Is there a bond in the 12oφ state of NeH¹⁰⁺?

An electron in ℝ³ has H = −½Δ − 10/r_A − 1/r_B in atomic units, with A and B fixed R apart. In ξ = (r_A+r_B)/R and η = (r_B−r_A)/R, the level that becomes 12o in the united atom, 12oφ, has axial angular momentum m = 3, no node in ξ and 8 nodes in η. With its energy E(R), does W = E + 10/R have a well, or dip under its limit at infinite R?

Bounds are rounded outwards (lower ones down, upper ones up), with distances after "good to" rounded up. The percentage and the limit on t come from the printed numbers, and are rounded down.

The levels 4fφ, 5gφ, … differ only in η nodes and never cross. At large R the first 8 go to A's n = 4 to 11, so 12oφ ends at −25/72 on A, with n = 12 and parabolic numbers n₁ = 0, n₂ = 8. There W ≈ −25/72 + 9/R − 72/(5R²) − 4338/(25R³) (uncertified), which repels at long range through the charges 1 and 9 of the fragments.

With E = −2p²/R², 2r_Ar_B(H−E) is the sum of X = −∂(ξ²−1)∂ + 9/(ξ²−1) + p²(ξ²−1) − 11Rξ on ξ > 1 and Y = −∂(1−η²)∂ + 9/(1−η²) + p²(1−η²) − 9Rη on |η| < 1. X's lowest eigenvalue α and Y's ninth β grow with p and cancel at the level, so 12oφ lies above a trial energy exactly when α + β > 0 there. On Laguerre and Legendre series, X and Y are diagonal plus a sum of squares. Dropping the squares beyond a cut gives exact floors under α and β, and zeroing the coefficients beyond it gives ceilings. At R = 26, cuts at N Laguerre and L Legendre terms give:
N | L | W ≥ | W ≤ | above −25/72?
2 | 12 | −0.619 | 0.070 | undecided
3 | 14 | −0.431 | 0.022 | undecided
3 | 16 | −0.181 | −0.004 | yes
3 | 18 | −0.113 | −0.021 | yes
4 | 20 | −0.043 | −0.029 | yes
4 | 23 | −0.032 | −0.031 | yes

By the virial theorem the product RE falls as R grows, with slope −⟨−½Δ⟩. So a floor under E at R keeps W ≥ −25/72 inwards as far as (RE + 10)/(−25/72). From R = 100:
E(100) ≥ −0.359, so RW ≥ 100×(−0.359) + 10 = −25.9, good to 75.
E(75) ≥ −0.364, so RW ≥ 75×(−0.364) + 10 = −17.3, good to 50.
E(50) ≥ −0.375, so RW ≥ 50×(−0.375) + 10 = −8.75, good to 26.
E(26) ≥ −0.417, so RW ≥ 26×(−0.417) + 10 = −0.842, good to 3.
E(3) ≥ −0.421, so RW ≥ 3×(−0.421) + 10 = 8.737, which isn't negative.
These 5 steps (80 ms) prove W ≥ −25/72 for all R ≤ 100. They exclude neither a well above −25/72 nor one beyond 100. The 9/R alone would allow steps of 9/(25/72) ≈ 25.9; the first is 25, and the shortest but the last 23.

At R = 26, E ≤ −0.4161 lies at least 0.0688 under −25/72, which is at least 17.8% of the repulsion 10/26. Multiplying both charges by t and dividing R by t multiplies E by t² and the repulsion by t³, so 12oφ would dip under its limit for t < 0.178.